A moment hierarchy for spins 3/2 on a polyhedron of 4 triangles, 8 quadrilaterals and 6 hexagons

All 24 sites have spin s = 3/2. H = Σ J Sᵢ·Sⱼ over 40 bonds:
J = 1 on the path 1–2–…–24, 1–4, 1–7, 2–8, 3–8, 3–10, 4–7, 5–12, 6–15, 9–16, 11–18, 13–23, 14–22, 17–21, 19–21, 19–23, 20–24, 22–24
It has 2.8×10¹⁴ states and 8 site symmetries. Enclose its ground-state energy E₀.

Bounds are rounded outwards (lower ones down, upper ones up). Gaps and percentages come from the printed bounds.

Luttinger–Tisza. As a matrix, J + diag(μ) ⪰ 0 for μ = 1.74 on {1,2,20,24}, 3.07 on {3,4,7,8,19,21,22,23}, 2.94 on {5,6,9,10,13,14,17,18} and 3.01 on {11,12,15,16}. Then H + ½Σ μSᵢ² is a sum of squares, and E₀ ≥ −½Σ μ s(s+1) = −½(4×1.74×3.75 + 8×3.07×3.75 + 8×2.94×3.75 + 4×3.01×3.75) ≥ −125.775. With s² instead, unentangled states have ⟨H⟩ ≥ −75.465.

Or split H into solvable pieces and their symmetry images, and add up the minima. S(A) sums the spins on the sites A:
  0.5 S₅·S(4,6,12) ≥ −0.5×(3/2)×(9/2 + 1) = −4.125 [8 images]
  0.5 S₁₁·S(10,12,18) ≥ −0.5×(3/2)×(9/2 + 1) = −4.125; likewise S₁₂·S(5,11,13), S₁₅·S(6,14,16) and S₁₆·S(9,15,17)
  0.5 S(1,4,7)² ≥ 0.5×(1/2)×(3/2) = 0.375; likewise S(2,3,8)², S(19,20,21)² and S(22,23,24)²
  0.5 S₃·S(4,10) ≥ −0.5×(3/2)×(3 + 1) = −3 [8 images]
  S₁·S₂ ≥ −(3/2)×(3/2 + 1) = −3.75; likewise S₂₀·S₂₄
Pairs in several pieces get their full J: 2×0.5 = 1 on 3–4, 3–10, 5–6, 5–12, 11–12 (and pairs equivalent by symmetry). Subtract the squares' s(s+1) terms, 6×3.75 = 22.5. So E₀ ≥ −8×4.125 − 4×4.125 + 4×0.375 − 8×3 − 2×3.75 − 22.5 = −102. Luttinger–Tisza's optimum would make 0.5 S₁₁·S(10,12,18) ≈ −5.6, below its minimum.

Matrix-product states of spin 0 keeping 10, 30, 100 and 300 multiplets (40 s) certify E₀ ≤ −88.632, −89.452, −89.531 and −89.533. From below, minimize ⟨H⟩ over moments that obey ⟨O†O⟩ ≥ 0 for O in a growing span of operators, and two commutator conditions that any ground state meets. Quadratics are Sᵢ·Sⱼ, Sᵢ×Sⱼ and the symmetric traceless tensors SᵢᵃSⱼᵇ (also with i = j). Gaps are relative to the best trial energy, −89.533:
  the identity and the 24 spins, which is Luttinger–Tisza with the best μ (46 moments, <0.1 s): E₀ ≥ −125.565, gap 40%
  + quadratics on the 40 bonds (535 moments, 0.5 s): E₀ ≥ −92.024, gap 2.8%
  + quadratics on 104 pairs within distance 2 (2062 moments, 10 s): E₀ ≥ −91.452, gap 2.1%
  + ⟨[H, Sᵢ·Sⱼ×Sₖ]⟩ = 0 on connected sites (2062 moments, 7 s): E₀ ≥ −91.429, gap 2.1%
  + ⟨[O†, [H, O]]⟩ ≥ 0 on bonds (2062 moments, 7 s): E₀ ≥ −91.428, gap 2.1%
So −3.8095 ≤ E₀/24 ≤ −3.7305. Entanglement gains at least −75.465 + 89.533 = 14.068, and the enclosure's width, 1.895, is 13% of that.

The quadratics gain 34.113 in reaching −91.452. That bound falls to −94.346 (8% of the gain lost) without Sᵢ·Sⱼ, falls to −113.089 (63% of the gain lost) without Sᵢ×Sⱼ and falls to −91.460 (under 1% of the gain lost) without the tensors.

Uncertified mean ⟨Sᵢ·Sⱼ⟩ in the last relaxation (trial state in brackets), for 62 of the 276 pairs:
  distance 1: −3.32 (−3.34) on 2 pairs like 1–2, −1.20 (−1.01) on 8 pairs like 1–4, −2.69 (−2.66) on 4 pairs like 3–4, −1.84 (−1.92) on 4 pairs like 3–8, −2.56 (−2.53) on 8 pairs like 3–10, −2.61 (−2.59) on 4 pairs like 5–6, −2.62 (−2.58) on 8 pairs like 5–12
  distance 2: 0.98 (0.84) on 8 pairs like 1–3
  distance 3: −0.29 (−0.25) on 8 pairs like 1–9
  distance 4: 0.15 (0.13) on 8 pairs like 1–11
The pieces' gap of 14% arises as the trial state's unrounded correlations give 0.5 S₅·S(4,6,12) ≈ −3.85 against −4.125, 0.5 S₁₁·S(10,12,18) ≈ −3.88 against −4.125, 0.5 S(1,4,7)² ≈ 1.7 against 0.375, 0.5 S₃·S(4,10) ≈ −2.60 against −3 and S₁·S₂ ≈ −3.34 against −3.75.

With ⟨H⟩ at most the trial energy, quadratics and commutators certify that in any ground state ⟨Sᵢ·Sⱼ⟩, averaged over the 8 pairs like 1–4, is in [−1.77, −0.49], out of [−3.75, 2.25]. Likewise S(S+1) ≤ 19.9, so the total spin is at most 3.